O(5) quantum rotors on the square tube

Each site of the infinite square tube (four legs, joined by a ring of rungs at every step) has a unit vector n with 5 components, whose squared angular momentum L² has levels l(l + 3). A site has 2 leg bonds and 2 rung bonds.
H = ½ Σ L_i² − Σ_leg n_i·n_j − 2 Σ_rung n_i·n_j.
Bound the ground-state energy per site, e.

Bounds are rounded outwards (lower ones down, upper ones up). Gaps come from the printed bounds.

Write the coupling as −3n·γn, where the matrix γ has 1/6 on leg bonds and 1/3 on rung bonds. Then −1 ≤ γ ≤ 1, and dropping L² gives e ≥ −3. Next give each bond the share |γ_ij| of its ends' kinetic energy. Its ground state is rotation invariant, and there it is |γ_ij| times the pendulum L² − 6 cos θ, with cos θ = n_i·n_j, which is tridiagonal on the zonal harmonics C_l, since cos θ C_l = ((l + 3)C_(l+1) + l C_(l−1))/(2l + 3). Its off-diagonal entries are negative, so putting any positive numbers in place of the C_l bounds it by the least ratio of a row's value to its C_l. Successive ratios C_l/C_(l−1) = 0.252, 0.155, 0.105, 0.085, 1, 1, … give at least −1.512. The shares add up to ½ per site, so e ≥ −0.756.

Completing a square gives L_i² ≥ div F_i − F_i² for any tangent field F_i. For a matrix B = b(γ), let F_i be the part of (Bn)_i tangent to the sphere, and s = n_i·(Bn)_i. Then L_i² ≥ 4(B_ii − s) + s² − (Bn)_i², and s² − 4s ≥ −4. What is left of H is a quadratic form in unit vectors, which its extreme eigenvalue bounds, so
e ≥ 2 tr b − 2 − ½ max(b² + 6γ),
with the trace taken per site and the maximum over −1 ≤ γ ≤ 1. Closed walks, with steps u = 1/6 and v = 1/3, give tr γ² = 2u² + 2v² = 5/18, tr γ⁴ = 6u⁴ + 24u²v² + 8v⁴ = 115/648 and tr γ⁶ = 20u⁶ + 180u⁴v² + 240u²v⁴ + 32v⁶ ≈ 0.142, while tr γ = tr γ³ = tr γ⁵ = 0.
b = 2.54 − 1.18γ has tr b = 2.54 and b² + 6γ = 6.4516 + 0.0056γ + 1.3924γ² ≤ 7.85, so e ≥ −0.845.
b = 2.6 − 1.26γ − 0.42γ² has tr b ≈ 2.48333 and b² + 6γ = 6.76 − 0.552γ − 0.5964γ² + 1.0584γ³ + 0.1764γ⁴ ≤ 6.847, so e ≥ −0.457.
b = 2.56 − 1.17γ − 0.42γ² − 0.23γ³ has tr b ≈ 2.44333 and b² + 6γ = 6.5536 + 0.0096γ − 0.7815γ² − 0.1948γ³ + 0.7146γ⁴ + 0.1932γ⁵ + 0.0529γ⁶ ≤ 6.554, so e ≥ −0.391.
The spherical model's b = √(6.256 − 6γ) has tr b ≥ 2.3924 by Gauss quadrature, so e ≥ −0.344.

From above, independent rotors with |ψ|² = exp(κ cos θ) have ⟨cos θ⟩ = m(κ) = I_(5/2)(κ)/I_(3/2)(κ) and energy ½κm − 3m². At κ = 1.9, m = 0.3462 and e ≤ −0.030. Let h = 6γn. The Jastrow state |ψ|² = exp(½β Σ n·h) has, by parts, the energy (½β − ½)⟨n·h⟩. Take β = 0.42. Given the neighbours, n·h has the mean |h|m(β|h|). As m(x)/x falls, |h| ≤ 6, and ⟨h²⟩ ≥ 10 by Griffiths' inequality, ⟨n·h⟩ ≥ (5/3)m(2.52) ≥ 0.7205, and e ≤ −0.208. Let |ψ|² be the distribution of the directions of Gaussian vectors, each component with covariance R = (6 + 1 − 6γ)^(−1/2). Their correlation ρ ≥ 0.113909 and 0.197901 across bonds gives ⟨n_i·n_j⟩ = (128/(45π))ρ ₂F₁(½, ½; 7/2; ρ²) ≥ 0.103230 and 0.179688. The kinetic energy is ⅛ of the Fisher information under rotations, which forgetting the lengths can't raise. So it is at most (5/2)(R_ii (R⁻¹)_ii − 1) ≤ 0.245585, and e ≤ 0.245585 − 0.103230 − 2 × 0.179688 ≤ −0.217.

The table collects the lower bounds, by the degree of b. Gaps to −0.217 are relative to the best trial state's |e|, 0.217.
method | e ≥ | gap | seconds
single bonds | −0.756 | 248% | –
degree 1 | −0.845 | 289% | 0.002
degree 2 | −0.457 | 111% | 0.004
degree 3 | −0.391 | 80% | 0.005
degree 5 | −0.354 | 63% | 0.007
degree 8 | −0.346 | 59% | 0.02
square root | −0.344 | 59% | 0.1
So −0.344 ≤ e ≤ −0.217. Second-order perturbation theory gives −(1 + 4)/20 ≈ −0.250, which isn't excluded. Spin waves give −3 + 2 × 2.323 ≈ 1.65, above a trial state.

With the coupling scaled, and the better lower bound's gap relative to the size of the upper bound:
factor | e ≥ (bonds) | e ≥ (square root) | e ≤ | state | gap
1/8 | −0.01403 | −0.00490 | −0.00388 | Jastrow | 26%
1/4 | −0.0555 | −0.0197 | −0.0153 | Jastrow | 29%
1/2 | −0.2131 | −0.0802 | −0.0590 | Jastrow | 36%
2 | −2.35 | −1.43 | −0.96 | Gaussian | 49%
4 | −6.32 | −4.71 | −4.00 | product | 18%
16 | −35.42 | −31.42 | −30.17 | product | 4.1%